The magnetization curve of a spin-½ Heisenberg strip with four sites, one triangle and one hexagon per cell

Each cell n ∈ ℤ has spins aₙ, bₙ, cₙ and dₙ of length ½ (ħ = 1), and

H = H₀ − h Sᶻ_total, with H₀ = Σₙ [aₙ·bₙ + bₙ·dₙ + aₙ·dₙ + bₙ·bₙ₊₁ + cₙ·aₙ₊₁ + dₙ·cₙ₊₁].

Bound M, the ground state's Sᶻ per cell, for h ≥ 0.

Bounds on energies, M and h are rounded outwards (lower ones down, upper ones up). Widths come from the printed bounds.

Let e(h) be the ground-state energy per cell. At h = 2, the translates of

K = 0.8 a₁·b₁ + 0.2 a₂·b₂ + b₁·d₁ + a₁·d₁ + b₁·b₂ + c₁·a₂ + d₁·c₂ − 0.95 aᶻ₁ − 1.05 aᶻ₂ − 1.4 bᶻ₁ − 0.6 bᶻ₂ − cᶻ₁ − cᶻ₂ − 2 dᶻ₁

add up to H. The lowest sectors of K begin at −2.515 for total Sᶻ = −½ (35 states), −3.110 for ½ (35), −3.1793 for 3/2 (21) and −3.177 for 5/2 (7). So e(2) ≥ −3.180.

Below, L ≤ e comes in the same way from clusters of up to ten spins, with the best added operator that cancels between translates. These are separate certificates, which are not printed, and L(2) = −3.015 improves on the bound from K. A matrix-product state with ⟨H₀⟩ ≤ ε and magnetization m (both rounded safely) gives e ≤ U = ε − hm, rounded up. Reversing all spins shows that M ≥ 0 for h > 0. A ground state at h is a trial state at h′, so (h′ − h)M ≤ U(h) − L(h′), and the best h′ on each side gives the last column. A cluster certificate proves M = 2 for h > 3.247.

h | ε | m | U | L | proved M
0 | −1.8494 | 0 | −1.8494 | −2.058 | within ±0.42
0.25 | −1.8319 | 0.1246 | −1.863 | −2.067 | 0 to 0.52
0.5 | −1.7535 | 0.3299 | −1.9184 | −2.103 | 0 to 0.62
0.75 | −1.7518 | 0.3333 | −2.0017 | −2.17 | 0 to 0.73
1 | −1.5944 | 0.5191 | −2.1135 | −2.263 | 0.06 to 0.86
1.25 | −1.4947 | 0.6077 | −2.2543 | −2.383 | 0.20 to 1.01
1.5 | −1.3428 | 0.7175 | −2.419 | −2.545 | 0.33 to 1.20
1.75 | −0.8852 | 1 | −2.6352 | −2.757 | 0.50 to 1.43
2 | −0.4748 | 1.224 | −2.9228 | −3.015 | 0.75 to 1.67
2.25 | 0.2264 | 1.5595 | −3.2824 | −3.35 | 1.06 to 1.72
2.5 | 0.404 | 1.6344 | −3.682 | −3.76 | 1.33 to 1.76
2.75 | 0.5871 | 1.7041 | −4.0991 | −4.173 | 1.49 to 1.81
3 | 0.8291 | 1.7882 | −4.5355 | −4.586 | 1.58 to 1.86
3.25 | 1.5 | 2 | −5 | −5 | 2

At h = 1.5, the rows 0.75 and 2 give (−2.17 + 2.419)/0.75 ≤ M ≤ (−2.419 + 3.015)/0.5. That interval depends on the cluster (a run of sites in the order a₁, b₁, c₁, d₁, a₂, …) as follows.

best of up to three clusters of each length, by the sum of both L | L(0.75) | L(2) | M(1.5) | width, as a part of saturation | time
d₁…b₃ | −2.549 | −3.184 | 0 to 1.53 | 77% | 0.3 s
b₁…a₃ | −2.476 | −3.157 | 0 to 1.48 | 74% | 0.5 s
b₁…b₃ | −2.266 | −3.043 | 0.20 to 1.25 | 53% | 1 s
first table (up to 10 spins) | −2.17 | −3.015 | 0.33 to 1.20 | 44% | 8 s

The rounded table can't prove an exactly flat plateau, but it limits how wide one can be. A state of magnetization M has ⟨H₀⟩ ≥ L + hM for every row of the first table. To be a ground state it must lie at or below every trial energy, which is possible only between the fields listed here for chosen values of M.

M | ⟨H₀⟩ ≥ | lowest h | highest h
0 | −2.058 | 0 | (−1.5944 + 2.058)/0.5191 ≤ 0.90
1 | −1.007 | (−1.007 + 1.4947)/(1 − 0.6077) ≥ 1.24 | (0.2264 + 1.007)/(1.5595 − 1) ≤ 2.21